³⁷Ar in the s1/2–d3/2 shell model with a contact force

³⁷Ar is modelled as four protons and five neutrons outside an inert ²⁸Si core, in the finite basis of the orbits 1s1/2 and 0d3/2 at ε = 0 and 1.3 MeV. They interact only through the contact force −C b³ δ(r₁ − r₂), for oscillator orbitals of length b, with C = 100 MeV for pairs of isospin 0 and 60 MeV for isospin 1. Bound the ground-state energy E, the lowest of 21 levels.

After allowing for any numerical error, bounds are rounded outwards (lower ones down, upper ones up). Gaps come from the printed numbers.

Diagonal elements of the interaction V, in MeV:
s1/2–s1/2, J = 0, 1: −2.44, −4.07
s1/2–d3/2, J = 1, 2: −1.98, −1.19 (T = 0) and 0, −0.48 (T = 1)
d3/2–d3/2, J = 0…3: −2.00, −2.00, −0.40, −2.00
Between J = 0 pairs in s1/2, d3/2, V ≈ [−2.44, −0.84; −0.84, −2.00].

Average over all determinants of protons (s1/2)² (d3/2)², neutrons (s1/2)² (d3/2)³. Pair counts times means of the unrounded V, isospin 0 then 1, are 3·(−4.0676) + 3·(−2.4405) for s1/2–s1/2, 5·(−1.4881) + 15·(−0.2976) for s1/2–d3/2 and 3.75·(−2.0000) + 6.25·(−0.6667) for d3/2–d3/2. With Σε = 6.5, this centroid gives E ≤ −36.59.

H is the sum over 36 pairs of V + (ε₁ + ε₂)/8, whose lowest eigenvalues, with their (J, T), are at least −4.258 (1, 0), −2.983 (0, 1), −2.734 (1, 0) and −1.676 (3, 0). So E ≥ 36·(−4.258) ≥ −153.29. By Sasaki's bound one pair state holds at most (9 − 1)/2 = 4 pairs, so filling the multiplets gives E ≥ 12·(−4.258) + 12·(−2.983) + 12·(−2.734) ≥ −119.70.

Minimizing ⟨H⟩ over two-body density matrices that obey necessary conditions gives a lower bound. Coupled to good angular momentum, the matrix has 15 entries, with ⟨T²⟩ ≥ 3/4. D, Q and G require ⟨O†O⟩ ≥ 0 for O = aa, a†a† and a†a, and T1 and T2 require ⟨O†O + OO†⟩ ≥ 0 for a†a†a† and a†a†a, in blocks labelled by the rank and isospin of O. Where a row's optimum clearly violates a block not yet imposed, one is named.
conditions | blocks, largest size | E ≥ | gap | violated eigenvalue | time
D | 6, 3 | −122.67 | 3885% | G(1, 0): −5.0 | 10 ms
DQ | 12, 3 | −39.87 | 52% | G(1, 0): −0.27 | 20 ms
DG | 14, 4 | −40.77 | 94% | Q(1, 0): −0.093 | 20 ms
DQG | 20, 4 | −39.38 | 29% | T2(3/2, 1/2): −0.021 | 30 ms
+T1 | 27, 5 | −39.38 | 29% | T2(3/2, 1/2): −0.021 | 40 ms
+T2 | 36, 17 | −39.26 | 24% | – | 80 ms
From above, Hartree–Fock (0.1 s) gives −37.81 and diagonalization (21 states, 6 ms) gives −38.75. So −39.26 ≤ E ≤ −38.75 MeV, with the lower bound from the +T2 row, whose own certificate isn't printed. Gaps to that upper bound are shares of 2.16 MeV, the trial state's gain below the centroid.

In the trial state, the DQG certificate's squares make up its gap of 0.63 MeV (Q 72%, G 28%). Of its 8 G blocks, this matters most. Listed, from unrounded values, are the lowest eigenvalue at the DQ optimum, the MeV lost if the block is dropped, its squares' value in the trial state, and the main transitions in its leading square.
block | eigenvalue | loss | value | transitions
(1, 0) | −0.27 | 0.49 | 0.16 | 48% d3/2→s1/2, 32% s1/2→s1/2, 19% d3/2→d3/2

The orbits' occupations (uncertified), and the number of pairs in the fullest J = 0 isotriplet, with I the total spin:
optimum | s1/2 | d3/2 | pairs | ⟨I²⟩
DQ | 3.85 | 5.15 | 2.91 | −7.8
DQG | 3.91 | 5.09 | 2.96 | 0.9
+T1 | 3.91 | 5.09 | 2.96 | 0.9
+T2 | 3.94 | 5.06 | 2.96 | 1.5
Hartree–Fock | 3.99 | 5.01 | 2.98 | 6.8
diagonalization | 3.96 | 5.04 | 2.96 | 3.8

With ⟨H⟩ ≤ −38.75 added, the last rung proves that the lowest state has, on average, 3.70 to 4.00 nucleons in s1/2 and 4.99 to 5.30 in d3/2.